A Peierls distortion of the extended Hubbard model of poly(1,3-cyclobutadienylene amine)

An infinite chain of C4H3N units is modelled by one π orbital on each of the sites A, B, C, D (carbon); E (NH). Each cell's bonds, with the far end's cell offset in brackets, are of two types:
  α: A–B, A–D, B–C, C–D, with t = 2.4
  β: C–E, E–A(1), with t = 2.1
Coordination numbers are 3 for A and C, and 2 for B, D and E.

  H = Σ_bonds [−t T_ij + V q_i q_j] + Σ_sites [(U/2) q_i² + ε q_i],

with T_ij = Σ_σ (c†_iσ c_jσ + h.c.) and q_i = n_i − Z_i. Here V = 3 and U = 10; ε = 0, Z = 1 on A, B, C and D; ε = −1, Z = 2 on E. Energies are in eV. There are n = 6/5 electrons per site, or 6 per cell, and e is the ground-state energy per site. A static distortion multiplies t by 1 + u on A–B and C–D, and by 1 − u on A–D and B–C, at an elastic cost Ku² per site, with |u| ≤ 1. For which K does the minimum of Φ = e(u) + Ku² provably lie at u ≠ 0, and where?

Bounds on e, Φ and |u| are rounded outwards (lower ones down, upper ones up), and the limits on K down. Gaps come from the printed numbers.

Lower bounds come from Anderson's argument. In a symmetry-averaged state equivalent terms have equal means, so one cell of H − μ Σ q_i has the same mean as any cluster operator h with the same total coefficient for each type of term. That mean is at least the lowest level of h over all particle numbers. The equivalent sites are A ~ C and B ~ D. At u ≠ 0 only the symmetries that keep the distortion count, so some types split. The coefficients are optimized on the sites B0 C0 D0 E0, and then on C0 E0 A1 B1 C1 D1 E1 A2, there with T_ij and S_i·S_j allowed on further pairs (S_i the spin at i), in 7 s a point. Sites are named by position, so B1 is site B of cell 1. Upper bounds are from matrix-product states of bond dimension up to 56. The gap between the two is given relative to the energy 1.3505 that the undistorted trial state gains over uncorrelated sites, filled at random so as to minimize just the on-site terms. These have energy 0.

At u = 0, with sites numbered from 1 as listed, the coefficients on four sites, at μ = −0.01, round to
  h = −9.6(T_12 + T_23)/2 − 4.2 T_24 + 10 q_2² + 10(q_1² + q_3²)/2 + 5 q_4² + 12(q_1 q_2 + q_2 q_3)/2 + 6 q_2 q_4 − 0.99 q_4 + 0.02 q_2 + 0.02(q_1 + q_3)/2.
With 0, 1, 2, … electrons the lowest levels are about 65.94, 29.00, 6.29, −3.43, −7.91, −10.210, −7.24, 6.22, 32.04. The proved minimum gives e ≥ −10.2100/5 = −2.0420.

At u = 0.5, the coefficients on four sites, at μ = −0.09, round to
  h = −7.2 T_23 − 2.4 T_12 − 4.2 T_24 + 10 q_2² + 0.29 q_1² + 9.71 q_3² + 5 q_4² + 6 q_2 q_3 + 6 q_1 q_2 + 6 q_2 q_4 − 0.91 q_4 + 0.18 q_2 − 0.23 q_1 + 0.41 q_3.
The levels are about 65.46, 27.98, 4.30, −6.67, −11.014, −11.015, −11.012, 4.76, 32.36. The proved minimum gives e ≥ −11.0155/5 = −2.2031.

The table's other lower bounds, including all those on 8 sites, come from separate certificates that are not shown. Unless stated otherwise, what follows uses the better lower bound in each row.
u | lower bound, 4 sites | lower bound, 8 sites | upper bound | gap
0 | −2.0420 | −1.3559 | −1.3505 | 0.40%
0.1 | −2.0459 | −1.4132 | – | –
0.2 | −2.0573 | −1.5373 | −1.5331 | 0.31%
0.3 | −2.0771 | −1.6850 | −1.6815 | 0.26%
0.4 | −2.1200 | −1.8431 | −1.8402 | 0.21%
0.5 | −2.2031 | −2.0070 | −2.0048 | 0.16%
0.6 | −2.3123 | −2.1751 | −2.1734 | 0.13%
0.8 | −2.5789 | −2.5194 | −2.5185 | 0.067%
1 | −2.8882 | −2.8716 | – | –

The lattice distorts if some trial state has Φ below the lower bound at u = 0:
  u = 0.2: (−1.3559 + 1.5331)/0.2² proves it for K < 4.430
  u = 0.3: (−1.3559 + 1.6815)/0.3² proves it for K < 3.617
  u = 0.4: (−1.3559 + 1.8402)/0.4² proves it for K < 3.026
  u = 0.5: (−1.3559 + 2.0048)/0.5² proves it for K < 2.595
  u = 0.6: (−1.3559 + 2.1734)/0.6² proves it for K < 2.270
  u = 0.8: (−1.3559 + 2.5185)/0.8² proves it for K < 1.816
So u ≠ 0 for every K < 4.430. The bound from four sites would reach K < 0.744. If the trial energy at u = 0 were exact, the limit would be 4.565.

A symmetry reverses u, and e is concave in u since H is linear in it. So between grid points e lies above the chords of the lower bounds. At K = 3.5 the best trial state has Φ ≤ −1.5331 + 3.5 × 0.2² ≤ −1.3931.
range of u | slope of the chord | Φ is at least | verdict
0 to 0.1 | −0.573 | −1.3794 | excluded
0.1 to 0.2 | −1.241 | −1.3992 | possible
0.2 to 0.3 | −1.477 | −1.3978 | possible
0.3 to 0.4 | −1.581 | −1.3700 | excluded
0.4 to 0.5 | −1.639 | −1.2831 | excluded
0.5 to 0.6 | −1.681 | −1.1320 | excluded
0.6 to 0.8 | −1.7215 | −0.9151 | excluded
0.8 to 1 | −1.761 | −0.2794 | excluded
Solving for the crossings, and rounding outwards, leaves 0.13 ≤ |u| ≤ 0.25.

At K = 2.4, u = 0.3 gives Φ ≤ −1.4655, which leaves 0.26 ≤ |u| ≤ 0.38. At K = 7, u = 0 gives Φ ≤ −1.3505, which leaves |u| ≤ 0.1. At K = 20, u = 0 gives Φ ≤ −1.3505, which leaves |u| ≤ 0.04.